The spin of seven strongly repelling electrons on the complete graph on 8 sites

The eight sites have one orbital each, and the 28 bonds are 1–2–…–8, 1–3, 1–4, 1–5, 1–6, 1–7, 1–8, 2–4, 2–5, 2–6, 2–7, 2–8, 3–5, 3–6, 3–7, 3–8, 4–6, 4–7, 4–8, 5–7, 5–8 and 6–8. The Hamiltonian is H = −t Σ hᵢⱼ + U Σ nᵢ↑nᵢ↓, where hᵢⱼ = Σσ (c†ᵢσ cⱼσ + h.c.) hops along a bond. Here t = −1, so energies are in units of |t|.

This finite Hubbard model holds seven electrons, and E(S) is its lowest energy with total spin S. Which spin does the ground state have at large U, and from which U on can that be proved?

Each U that suffices for the proof is rounded up (after a tiny safety margin that can shift even round values).

The one-electron levels are −1 (seven times) and 7. The fully polarized state fills the lowest seven, for an energy of −7.0000 at any U. There is one hole, and the product of the matrix elements −t is positive around every loop, so Nagaoka's theorem puts that state among the lowest at U = ∞. Let T be the hopping, P project on states with no doubly occupied site, and Q = 1 − P. At U = ∞ only PTP is left.

S | multiplets in P | in Q | lowest of T | lowest of PTP
1/2 | 112 | 2240 | −7.0000 | −4.0000
3/2 | 112 | 1232 | −7.0000 | −5.0000
5/2 | 48 | 168 | −7.0000 | −6.0000
7/2 | 8 | 0 | −7.0000 | −7.0000

The octet wins at U = ∞, and since that state feels no repulsion, its energy E* ≈ −7.0000 is an upper bound at every U. For another spin, let γ be the height of PTP above E*, and κ the depth of T below E*, so that Q(H − E*)Q ≥ U − κ. With B = QTP, the Schur complement shows that this spin lies above E* once U > κ + ‖B(PTP − E*)⁻¹B†‖, and more crudely once U > κ + ‖B‖²/γ. For S = 5/2 the crude value is about 0.0000 + 23.00/1.0000. Keeping all of QHQ gives the exact U at which the spin passes E*. Each value is rounded up and verified (6.8 s in all), and covers every larger U.

S | κ | γ | ‖B‖² | U that suffices: crude | with the resolvent | with all of QHQ
1/2 | 0.0000 | 3.0000 | 39.00 | 13.1 | 5.01 | 0.01
3/2 | 0.0000 | 2.0000 | 33.00 | 16.6 | 6.01 | 0.01
5/2 | 0.0000 | 1.0000 | 23.00 | 23.1 | 7.01 | 0.01

So the ground state is an octet for every U ≥ 0.01. The seven electrons all fit in the lowest, degenerate level, so κ = 0 and reversing a spin can gain no hopping energy. Each other spin starts at or above E* and is concave in U, so it lies above E* for every U > 0. This is flat-band ferromagnetism. Uncertified values of E(S) − E*, for the spins that depend on U, are:

U | S = 1/2 | S = 3/2 | S = 5/2
0.5 | 0.180 | 0.119 | 0.059
1 | 0.347 | 0.228 | 0.113
2 | 0.641 | 0.417 | 0.204
5 | 1.280 | 0.821 | 0.397
10 | 1.859 | 1.190 | 0.574

Other electron numbers N < 8 go the same way. Near ties at U = ∞ are left undecided.

N | E*
2 | −2.000 (S = 0 or 1, within 0.01)
3 | −3.000 (S = 1/2 or 3/2, within 0.01)
4 | −4.000 (S = 0, 1 or 2, within 0.01)
5 | −5.000 (S = 1/2, 3/2 or 5/2, within 0.01)
6 | −6.000 (S = 0, 1, 2 or 3, within 0.01)